Torsional levels of phenylacetonitrile

Let φ be the C–C–C–C dihedral angle of phenylacetonitrile (SMILES N#CCc1ccccc1). In cm⁻¹, on 2π-periodic functions,

H = −(d/dφ)F(d/dφ) + V, F = 0.55 + 0.036 cos 2φ,
V = 64 − 71 cos 2φ + 3 cos 4φ + 4 cos 6φ.

V was fitted to MP2/def2-TZVP energies along a relaxed scan (rms error under 0.5 cm⁻¹ before rounding), and F to the inverse reduced moment of inertia; the rounded numbers define H. Let E₀ < E₁ < … be the levels whose states are even in φ and have period π. Bound the ground level E₀ and the spacings above it, and find what they prove about the shape of phenylacetonitrile. All claims are about this model, not about experiment.

Bounds, including derived ones, the tabulated min U and any figure marked "at least" or "at most", are rounded outwards (lower ones down, upper ones up). Percentages come from the printed numbers.

Between 0° and 90°, V peaks at 90° (134.0). The well at 0° has V = 0.000 and V″ = 92.0000, so its harmonic quantum is √(2·0.586000·92.0000) = 10.384 and its harmonic ground level 5.192.

For any S(φ), Barta's inequality with exp S gives E₀ ≥ min U, where U = V − (FS′)′ − FS′². A cosine series S makes U a polynomial in cos 2φ, whose minimum is checked by Sturm's theorem.

S = 2.5 cos 2φ gives U ≈ 57.125 − 65.725 cos 2φ + 10.235 cos 4φ + 4.225 cos 6φ, with the minimum 5.230 at 13°.

S = 4.98688 cos 2φ − 0.58948 cos 4φ gives a U with the minima 6.16031 at 8° and 6.16036 at 24°.

S = 5.472478 cos 2φ − 0.8393488 cos 4φ + 0.0763691 cos 6φ − 0.0107208 cos 8φ gives a U with the minima 6.166764 at 0°, 6.166766 at 15° and 6.166765 at 30°.

cosines in S | best min U found | distance to the upper bound 6.167079, relative to the zero-point energy 6.17 | time
1 | 5.22 | 15% | 80 ms
2 | 6.1603 | 0.11% | 100 ms
3 | 6.1604 | 0.11% | 200 ms
4 | 6.16676 | 0.0052% | 200 ms

Excited levels need another argument. Keep cos mφ for even m ≤ M. Within the omitted waves H ≥ 0.514m², and only the first 3 of them couple back, so a finite matrix bounds every level from below. That floor passes E₁ only from m ≈ √(34.81/0.514) = 8.2. The upper ends are Ritz values, and the results after this table use M = 24. Rows that would repeat the one above are left out.

M | E₀ | E₁ | time
8 | [6.1621, 6.1693] | [26, 37] | 6 ms
12 | [6.16693, 6.16727] | [34.8128, 34.8145] | 6 ms
16 | [6.167078, 6.167079] | [34.81332, 34.81348] | 7 ms
20 | [6.167078, 6.167079] | [34.813383, 34.813384] | 10 ms

In this table Barta's bound with 4 cosines is passed at M = 12. The lowest harmonic level, 5.192, is too low by at least 0.97.

With E₁ in [34.813383, 34.813384], the spacing E₁ − E₀ is 28.646 to 28.647. The same truncation works in the other sectors, where the bounds are subtracted before rounding. Among sin mφ with even m, the lowest level is 13.557 to 13.558 above E₀. Among cos mφ with odd m, the lowest level is at most 5×10⁻¹¹ above E₀. Among sin mφ with odd m, the lowest level is 13.557 to 13.558 above E₀. E₀ is about 127.8 below the lowest peak, at 90°.

Gaps and ratios use the printed bounds unless stated. Intermediate decimals and uncertified values are each rounded from full precision.